H₇⁶⁺ as a centred octahedron: a lower bound from the local energy of a combination of Slater functions

An electron moves around these fixed nuclei, with positions (x, y, z) in bohr:
  1: charge 1 at (0, 0, 0)
  2: charge 1 at (1.2, 0, 0)
  3: charge 1 at (0, 1.2, 0)
  4: charge 1 at (−1.2, 0, 0)
  5: charge 1 at (0, −1.2, 0)
  6: charge 1 at (0, 0, 1.2)
  7: charge 1 at (0, 0, −1.2)
E is the ground-state energy. In atomic units, without the constant repulsion between the nuclei, H = −∇²/2 + V, where V is the sum over the nuclei of −(charge)/(distance from the nucleus). Write Δ for ∇².
A variational calculation with many Gaussians gives E ≈ −5.1439 (computed). The task is to prove a lower bound without a basis set.

Terms that are alike share a coefficient, and are written as sums:
  Σ is over all the nuclei
  Σ_A is over nucleus 1
  Σ_K is over the pairs (1, 2), (1, 3), (1, 4), (1, 5), (1, 6) and (1, 7), 1.2 apart
  Σ_L is over the pairs (2, 3), (2, 5), (2, 6), (2, 7), (3, 4), (3, 6), (3, 7), (4, 5), (4, 6), (4, 7), (5, 6) and (5, 7), 1.7 apart
  Σ_T is over the triples (1, 2, 3), (1, 2, 5), (1, 2, 6), (1, 2, 7), (1, 3, 4), (1, 3, 6), (1, 3, 7), (1, 4, 5), (1, 4, 6), (1, 4, 7), (1, 5, 6) and (1, 5, 7)
  Σ_U is over the triples (2, 3, 6), (2, 3, 7), (2, 5, 6), (2, 5, 7), (3, 4, 6), (3, 4, 7), (4, 5, 6) and (4, 5, 7)
Inside a sum, a, b and d are the electron's distances from the first, second and third nucleus. So |∇a| = 1 and Δa = 2/a, and c = ∇a·∇b is the cosine of the angle between the directions to the two nuclei. Also r² = x² + y² + z².

For a positive function P, which may have cusps but no kink across a surface, the local energy of φ = P is
  W = Hφ/φ = V − ΔP/(2P).
For any state ψ, integration by parts gives ⟨ψ|H − W|ψ⟩ = ∫|∇ψ − ψ∇φ/φ|²/2 ≥ 0, so E ≥ inf W (Barta's inequality). If P is a linear combination of fixed functions, W ≥ a given bound is one linear constraint on the coefficients for each point, so the best bound comes from linear programs, and needs no integrals. Only a few constraints are active. Adding a multiple of f to P changes W at the rate ((V − W)f − Δf/2)/P. The sum of these rates, weighted by the active constraints' Lagrange multipliers, is the rate at which the best bound starts to change, so it gives the coefficient's sign. The exception is an f that outgrows P far away, as a negative coefficient would then make P negative. Limits are for ε → 0⁺. Where W diverges, the constraint is that its leading coefficient is not negative, and the rates are those of that coefficient. The rates use the printed coefficients. Multipliers and optimized values are only computed. The multipliers add up to 1, apart from those where W diverges, and negligible ones are left out. “Proved” means that P > 0 and W ≥ the bound were verified for all configurations by interval arithmetic on boxes, with 1/r as a coordinate far away, and with each pole bounded through its coefficient. Proved bounds are rounded down, and the gaps and their percentages come from the bounds and E as printed.

Far away, W tends to −k²/2 if P falls off as exp(−kr), so the bound can only approach E if k ≤ √(−2E) ≈ 3.21. Start with equal orbitals on all the nuclei, P = Σ(exp(−2.8a)). At a nucleus, W has a pole with coefficient 2.8/P minus the charge. For one nucleus of each kind:
  nucleus 1: P ≈ 1.208, coefficient 1.318
  nucleus 2: P ≈ 1.070, coefficient 1.617
No pole is negative, and E ≥ −6.96 is proved, which leaves a gap of 1.8 to the computed E. W is lowest at (0.4, 0.4, 0.4), 0.69 from nucleus 1, which is constraint (1).

Each new term comes from a scan of simple ones, with exponents and constants sized from the variational calculation. Every candidate in turn is added, with all the coefficients roughly optimized, and is set aside if that fails or makes them very large. One of the rest is picked by how close its bound comes to the computed E, with a penalty for a long formula. The other candidates shown are sampled afterwards, favouring those that gain, but leaving out any that beat it or nearly tie. Pairs of the candidates shown are tried too, though some may be skipped. A pair is kept only if it looks clearly better than those tried that include the term picked and have no tiny coefficient. The search also tries dropping a term that it added earlier. These tries are reported only when they are adopted.

Round 1. About 70 candidates are tried for a term βf, including these:
  f = Σ_K((b² − a²) exp(−4b)), Δf = Σ_K((8a²/b − 24b − 16a² + 16ac + 16b²) exp(−4b)).
  f = exp(−2.8√(2 + r²)), Δf = (7.84r²/(2 + r²) + 2.8r²/((2 + r²)√(2 + r²)) − 8.4/√(2 + r²)) exp(−2.8√(2 + r²)).
  f = Σ_K((b² − a²) exp(−10b)), Δf = Σ_K((20a²/b − 60b − 100a² + 40ac + 100b²) exp(−10b)).
  f = Σ_L(b² exp(−2.8a) + a² exp(−2.8b)), Δf = Σ_L((6 − 5.6b²/a + 7.84b² − 11.2bc) exp(−2.8a) + (6 − 5.6a²/b + 7.84a² − 11.2ac) exp(−2.8b)). It outgrows P far away, so β ≥ 0.
With all the coefficients optimized again:
  f | rate at (1) | best β | bound
  Σ_K((b² − a²) exp(−4b)) | 1.0 | 0.35 | −6.62
  exp(−2.8√(2 + r²)) | 0.081 | 67 | −5.56
  Σ_K((b² − a²) exp(−10b)) | 0.00035 | no gain (meaning under about 1% of what is left to gain)
  Σ_L(b² exp(−2.8a) + a² exp(−2.8b)) | −8.8 | no gain
Keep exp(−2.8√(2 + r²)), so that P = Σ(exp(−2.8a)) + β exp(−2.8√(2 + r²)).
With β = 67, E ≥ −5.57 is proved, which leaves a gap of 0.43.
At the optimum, the active constraints are:
  (1) (0, 0.74, 0), 0.46 from nucleus 3: multiplier 0.85
  (2) (0.2, 0, 0), 0.20 from nucleus 1: multiplier 0.15

Round 2. About 70 candidates are tried for a term γf, including these:
  f = Σ_K((a − b)² exp(−1.4a − 1.4b)), Δf = Σ_K((4(a − b)/a − 2.8(a − b)²/a − 4(a − b)/b − 2.8(a − b)²/b + 4(1 − c) + 3.92(1 + c)(a − b)²) exp(−1.4a − 1.4b)).
  f = Σ_K(exp(−1.4a − 1.4b)), Δf = Σ_K((−2.8/a − 2.8/b + 3.92(1 + c)) exp(−1.4a − 1.4b)).
  f = Σ_K((a − b) exp(−2.8a)), Δf = Σ_K((2/a − 2/b − 11.2 + 5.6b/a + 7.84a − 7.84b + 5.6c) exp(−2.8a)).
  f = exp(−2.8√(0.5 + r²)), Δf = (7.84r²/(0.5 + r²) + 2.8r²/((0.5 + r²)√(0.5 + r²)) − 8.4/√(0.5 + r²)) exp(−2.8√(0.5 + r²)).
With all the coefficients optimized again:
  f | rates at (1), (2) | weighted sum | best γ | bound
  Σ_K((a − b)² exp(−1.4a − 1.4b)) | −0.63, 3.2 | −0.056 | no gain
  Σ_K(exp(−1.4a − 1.4b)) | 0.27, 0.74 | 0.34 | 2.5 | −5.33
  Σ_K((a − b) exp(−2.8a)) | 1.4, −13 | −0.76 | −0.010 | −5.56
  exp(−2.8√(0.5 + r²)) | 0.00098, 0.054 | 0.0089 | no gain
Keep Σ_K(exp(−1.4a − 1.4b)), so that P = Σ(exp(−2.8a)) + β exp(−2.8√(2 + r²)) + γ Σ_K(exp(−1.4a − 1.4b)).
With γ = 3 and β = 130, E ≥ −5.327 is proved, which leaves a gap of 0.18.
At the optimum, the active constraint is:
  (1) (0.96, 0.43, 0), 0.49 from nucleus 2: multiplier 1

Round 3. So far k = 2.8. Try other values in P = Σ(exp(−ka)) + β exp(−k√(2 + r²)) + γ Σ_K(exp(−0.5ka − 0.5kb)), optimizing the coefficients for each:
  k = 2.3: −5.300
  k = 2.5: −5.272
  k = 2.7: −5.301
  k = 2.8: −5.325
  k = 3: −5.399
  k = 3.2: −5.621
Keep k = 2.5, so that P = Σ(exp(−2.5a)) + β exp(−2.5√(2 + r²)) + γ Σ_K(exp(−1.25a − 1.25b)).
With γ = 7 and β = 70, E ≥ −5.275 is proved, which leaves a gap of 0.13.
At the optimum, the active constraints are:
  (1) (0.9, 0, 0.4), 0.50 from nucleus 2: multiplier 0.98
  (2) (0, 0.6, 0.6), 0.85 from nuclei 1, 3 and 6: multiplier 0.02

Round 4. About 70 candidates are tried for a term δf, including these:
  f = Σ_U((a + b + d) exp(−0.84a − 0.84b − 0.84d)).
  f = Σ_K(exp(−2.5a)/(1 + b)), Δf = Σ_K((−5/(a(1 + b)) + 6.25/(1 + b) − 2/(b(1 + b)²) + 5c/(1 + b)² + 2/(1 + b)³) exp(−2.5a)).
  f = Σ_L(b² exp(−2.5a) + a² exp(−2.5b)), Δf = Σ_L((6 − 5b²/a + 6.25b² − 10bc) exp(−2.5a) + (6 − 5a²/b + 6.25a² − 10ac) exp(−2.5b)). It outgrows P far away, so δ ≥ 0.
  f = Σ_L(exp(−2a − 2b)), Δf = Σ_L((−4/a − 4/b + 8 + 8c) exp(−2a − 2b)).
With all the coefficients optimized again:
  f | rates at (1), (2) | weighted sum | best δ | bound
  Σ_U((a + b + d) exp(−0.84a − 0.84b − 0.84d)) | 0.060, 0.058 | 0.060 | 0.33 | −5.260
  Σ_K(exp(−2.5a)/(1 + b)) | −0.086, −0.074 | −0.086 | −0.45 | −5.237
  Σ_L(b² exp(−2.5a) + a² exp(−2.5b)) | −1.1, −1.4 | −1.1 | no gain
  Σ_L(exp(−2a − 2b)) | 0.032, 0.011 | 0.032 | 2.7 | −5.206
Keep Σ_L(exp(−2a − 2b)), so that P = Σ(exp(−2.5a)) + β exp(−2.5√(2 + r²)) + γ Σ_K(exp(−1.25a − 1.25b)) + δ Σ_L(exp(−2a − 2b)).
With δ = 3, γ = 7.3 and β = 97, E ≥ −5.207 is proved, which leaves a gap of 0.063.
At the optimum, the active constraints are:
  (1) (0.4, 0.4, 0.4), 0.69 from nucleus 1: multiplier 0.56
  (2) (0.25, 0.25, 1.14), 0.36 from nucleus 6: multiplier 0.28
  (3) (0.2, 0.2, 0.2), 0.35 from nucleus 1: multiplier 0.16

Round 5. About 70 candidates are tried for a term ηf, including these:
  f = Σ_L(ab exp(−1.25a − 1.25b)), Δf = Σ_L((2a/b + 2b/a − 2.5a(2 + c) − 2.5b(2 + c) + 2c + 3.125ab(1 + c)) exp(−1.25a − 1.25b)). It outgrows P far away, so η ≥ 0.
  f = r² exp(−2.5√(0.5 + r²)), Δf = (6 + 6.25r⁴/(0.5 + r²) + 2.5r⁴/((0.5 + r²)√(0.5 + r²)) − 17.5r²/√(0.5 + r²)) exp(−2.5√(0.5 + r²)). It outgrows P far away, so η ≥ 0.
  f = Σ_K(exp(−1.25a − 1.25b)/(a + b)), Δf = Σ_K((−2.5/(a(a + b)) − 2.5/(b(a + b)) + 3.125(1 + c)/(a + b) − 2/(a(a + b)²) − 2/(b(a + b)²) + 5(1 + c)/(a + b)² + 4(1 + c)/(a + b)³) exp(−1.25a − 1.25b)).
One more from the sample is left out, because its weighted sum of rates is unreliable.
With all the coefficients optimized again:
  f | rates at (1), (2), (3) | weighted sum | best η | bound
  Σ_L(ab exp(−1.25a − 1.25b)) | 0.0026, −0.19, −0.12 | −0.071 | no gain
  r² exp(−2.5√(0.5 + r²)) | −0.0039, −0.00032, −0.030 | −0.0071 | no gain
  Σ_K(exp(−1.25a − 1.25b)/(a + b)) | −0.040, −0.014, 0.032 | −0.021 | −1.2 | −5.191
Keep Σ_K(exp(−1.25a − 1.25b)/(a + b)), so that P = Σ(exp(−2.5a)) + β exp(−2.5√(2 + r²)) + γ Σ_K(exp(−1.25a − 1.25b)) + δ Σ_L(exp(−2a − 2b)) + η Σ_K(exp(−1.25a − 1.25b)/(a + b)).
With η = −1.2, δ = 3.5, γ = 9.5 and β = 88, E ≥ −5.193 is proved, which leaves a gap of 0.049.
At the optimum, the active constraints are:
  (1) (0.4, 0.4, 0.4), 0.69 from nucleus 1: multiplier 0.78
  (2) (1.27, 0.18, 0.18), 0.26 from nucleus 2: multiplier 0.09
  (3) (0, 0.9, 0), 0.30 from nucleus 3: multiplier 0.08
  (4) (0, 0, 0.16), 0.16 from nucleus 1: multiplier 0.05
  (5) (ε, 0, 0), on nucleus 1: the coefficient of 1/ε in W, multiplier 0.12

Round 6. About 70 candidates are tried for a term ζf, including these:
  f = Σ_U((a + b + d) exp(−0.84a − 0.84b − 0.84d)).
  f = Σ_L(ab exp(−2a − 2b)), Δf = Σ_L((2a/b + 2b/a − 8a − 8b + 2c + 8ab − 4ac − 4bc + 8abc) exp(−2a − 2b)).
  f = Σ_T((a + b + d) exp(−0.84a − 0.84b − 0.84d)).
With all the coefficients optimized again:
  f | rates at (1), (2), (3), (4), (5) | weighted sum | best ζ | bound
  Σ_U((a + b + d) exp(−0.84a − 0.84b − 0.84d)) | −0.020, −0.087, −0.11, −0.53, −0.090 | −0.070 | −0.24 | −5.183
  Σ_L(ab exp(−2a − 2b)) | 0.0062, −0.037, −0.038, −0.051, −0.0091 | −0.0052 | −0.42 | −5.190
  Σ_T((a + b + d) exp(−0.84a − 0.84b − 0.84d)) | 0.029, −0.31, −0.32, −0.70, −0.14 | −0.083 | −0.16 | −5.186
Keep Σ_U((a + b + d) exp(−0.84a − 0.84b − 0.84d)), so that P = Σ(exp(−2.5a)) + β exp(−2.5√(2 + r²)) + γ Σ_K(exp(−1.25a − 1.25b)) + δ Σ_L(exp(−2a − 2b)) + η Σ_K(exp(−1.25a − 1.25b)/(a + b)) + ζ Σ_U((a + b + d) exp(−0.84a − 0.84b − 0.84d)).
With ζ = −0.24, η = −1, δ = 3.5, γ = 8.2 and β = 92.4, E ≥ −5.185 is proved, which leaves a gap of 0.041.
At the optimum, the active constraints are:
  (1) (0.5, 0.5, 0.5), 0.87 from nucleus 1: multiplier 0.74
  (2) (0.3, 0.3, 1.1), 0.44 from nucleus 6: multiplier 0.24
  (3) (0.09, 0, 0), 0.090 from nucleus 1: multiplier 0.02
  (4) (ε, 0, 0), on nucleus 1: the coefficient of 1/ε in W, multiplier 0.32

Round 7. About 55 candidates are tried for a term κf, including these:
  f = Σ_A(exp(−4a)), Δf = Σ_A((16 − 8/a) exp(−4a)).
  f = Σ_A(exp(−10a)), Δf = Σ_A((100 − 20/a) exp(−10a)).
  f = Σ_L(exp(−5a − 5b)), Δf = Σ_L((−10/a − 10/b + 50 + 50c) exp(−5a − 5b)).
  f = Σ_K(exp(−5a − 5b)), Δf = Σ_K((−10/a − 10/b + 50 + 50c) exp(−5a − 5b)).
With all the coefficients optimized again:
  f | rates at (1), (2), (3), (4) | weighted sum | best κ | bound
  Σ_A(exp(−4a)) | −0.025, −0.014, 1.4, 0.22 | 0.077 | 0.12 | −5.179
  Σ_A(exp(−10a)) | −0.0014, −0.000092, 1.6, 0.65 | 0.24 | 0.051 | −5.180
  Σ_L(exp(−5a − 5b)) | −0.00015, −0.00011, −0.00016, −0.0000053 | −0.00014 | −59 | −5.175
  Σ_K(exp(−5a − 5b)) | −0.0011, −0.0013, 0.020, 0.0043 | 0.00065 | 17 | −5.176
Keep Σ_L(exp(−5a − 5b)), so that P = Σ(exp(−2.5a)) + β exp(−2.5√(2 + r²)) + γ Σ_K(exp(−1.25a − 1.25b)) + δ Σ_L(exp(−2a − 2b)) + η Σ_K(exp(−1.25a − 1.25b)/(a + b)) + ζ Σ_U((a + b + d) exp(−0.84a − 0.84b − 0.84d)) + κ Σ_L(exp(−5a − 5b)).
With κ = −60, ζ = −0.27, η = −1.1, δ = 4.6, γ = 9.3 and β = 99, E ≥ −5.177 is proved, which leaves a gap of 0.033.

In all, P = Σ(exp(−2.5a)) + 99 exp(−2.5√(2 + r²)) + 9.3 Σ_K(exp(−1.25a − 1.25b)) + 4.6 Σ_L(exp(−2a − 2b)) − 1.1 Σ_K(exp(−1.25a − 1.25b)/(a + b)) − 0.27 Σ_U((a + b + d) exp(−0.84a − 0.84b − 0.84d)) − 60 Σ_L(exp(−5a − 5b))
gives E ≥ −5.177. The gap is 0.64% of the binding energy, −E.